A one-dimensional cluster A₂BC with contact forces

The real line holds two bosons A of mass 1, one particle B of mass 9 and one particle C of mass 9. H = Σpᵢ²/2mᵢ + Σgᵢⱼδ(xᵢ − xⱼ) over six pairs (ħ = 1), where g(AA) = −1, g(AB) = 1, g(AC) = −2 and g(BC) = −1. Is A₂BC stable, and where is the bottom E of its spectrum?

Decimal bounds are rounded outwards (lower ones down, upper ones up). Percentages come from the printed bounds.

A pair of reduced mass μ has the cusp exp(−κ|x|), with κ = −μg: κ(AA) = 1 × 1/2 = 1/2, κ(AB) = −1 × 9/10 = −9/10, κ(AC) = 2 × 9/10 = 9/5 and κ(BC) = 1 × 9/2 = 9/2. So A₂ is bound at −½ × 1/2 × 1 = −1/4, AC is bound at −½ × 9/5 × 2 = −9/5 and BC is bound at −½ × 9/2 × 1 = −9/4.

Hall–Post: the internal kinetic energy is the sum of the pairs' relative ones with weights (mᵢ + mⱼ)/20, and each weight divides that pair's energy. Dropping the AB repulsion leaves E ≥ −(1/4)/(1/10) − 2 × (9/5)/(1/2) − (9/4)/(9/10) = −61/5 = −12.2000.

Barta: E is at least the least Hψ/ψ of any positive ψ. The product ψ of the six cusps cancels every δ, and decays in each gap at the rate a = Σκ of the pairs spanning it. With vᵢ = −∂ᵢ ln ψ/mᵢ, the six orderings up to reflection have
ordering | a | v | Hψ/ψ = −Σ½mv² | probability
AABC | 7/5, 9/5, 81/10 | −7/5, −2/5, −7/10, 9/10 | −49/50 − 2/25 − 441/200 − 729/200 = −691/100 | 0.1400
AACB | 7/5, 9/5, 27/10 | −7/5, −2/5, −1/10, 3/10 | −49/50 − 2/25 − 9/200 − 81/200 = −151/100 | 0.4200
ABAC | 7/5, 59/10, 81/10 | −7/5, −1/2, −11/5, 9/10 | −49/50 − 9/8 − 121/50 − 729/200 = −817/100 | 0.0427
ABCA | 7/5, 59/10, 7/5 | −7/5, −1/2, 1/2, 7/5 | −49/50 − 9/8 − 9/8 − 49/50 = −421/100 | 0.2471
ACAB | 7/5, 59/10, 27/10 | −7/5, −1/2, 16/5, 3/10 | −49/50 − 9/8 − 128/25 − 81/200 = −763/100 | 0.1281
BAAC | 27/10, 59/10, 81/10 | −3/10, −16/5, −11/5, 9/10 | −81/200 − 128/25 − 121/50 − 729/200 = −1159/100 | 0.0221
The least value, in BAAC, proves E ≥ −1159/100 = −11.5900. The probabilities go as 1/Πa, and averaging with their unrounded values gives E ≤ −4.2248.

The v need not be a gradient. Squaring ∂ᵢ + mᵢvᵢ proves E ≥ −max Σ½mv² whenever the separation speeds of two neighbours, before and after their exchange, add up to at least −2g: 2 for AA, −2 for AB, 4 for AC and 2 for BC. The optimum rounds to this, with v reversed and negated in mirror images.
ordering | v | Σ½mv²
AABC | −0.7, 0.3, −0.72, 0.77 | 5.29085
AACB | −2.49, −1.49, −0.03, 0.48 | 5.25095
ABAC | −1, −0.49, −1.47, 0.76 | 5.2601
ABCA | −1.04, −0.57, 0.43, 2.2 | 5.2549
ACAB | −2.08, −0.06, 2.48, 0.01 | 5.25505
BAAC | −0.01, −2.52, −1.52, 0.46 | 5.28305
In ACAB, for instance, AC has 2.02 + 1.98 = 4 with CAAB, CA has 2.54 + 1.46 = 4 with AACB and AB has −2.47 + 0.47 = −2 with ACBA. Hence E ≥ −5.29085.

For an upper bound, let the rate in a gap depend freely on the two groups that it separates: a = 2.3 for A–ABC, 0.01 for B–A₂C, 3.7 for C–A₂B, 3.7 for A₂–BC and 2.3 for AB–AC.
ordering | probability, rounded to sum to 1 | v | Σ½mv² | contacts Σga
AABC | 0.0008 | −2.3, −1.4, 0, 37/90 | 4.386 | −2.3 + 3.7 − 3.7 = −2.3
AACB | 0.2760 | −2.3, −1.4, 0.41, 1/900 | 4.381 | −2.3 − 7.4 − 0.01 = −9.71
ABAC | 0.0012 | −2.3, 0, −1.4, 37/90 | 4.386 | 2.3 + 2.3 − 7.4 = −2.8
ABCA | 0.0019 | −2.3, 0, 0, 2.3 | 5.290 | 2.3 − 2.3 − 4.6 = −4.6
ACAB | 0.4441 | −2.3, 0, 2.29, 1/900 | 5.267 | −4.6 − 4.6 + 0.01 = −9.19
BAAC | 0.2760 | −1/900, −2.29, −1.4, 37/90 | 4.363 | 0.01 − 2.3 − 7.4 = −9.69
The unrounded entries give E ≤ −4.6786, and sums of 3, 8 and 24 such functions, with identical particles told apart and then symmetrized, give −4.6815, −4.6899 and −4.6928 (0.64 s).

Against E ≤ −4.6928, relative gaps are 160% for Hall–Post, 147% for Barta and 12% for the unrounded v, whose bound is −5.2647 (9 ms). Dropping the AB repulsion lowers that to −7.051.

The same bound on the fragments gives thresholds of at least −4.6999 for B + A₂C, at least −3.1935 for A + ABC, −5/2 for A₂ + BC, −9/5 for AB + AC and at least −0.2500 for C + A₂B. The upper bound is not below the value for B + A₂C, so stability is left open.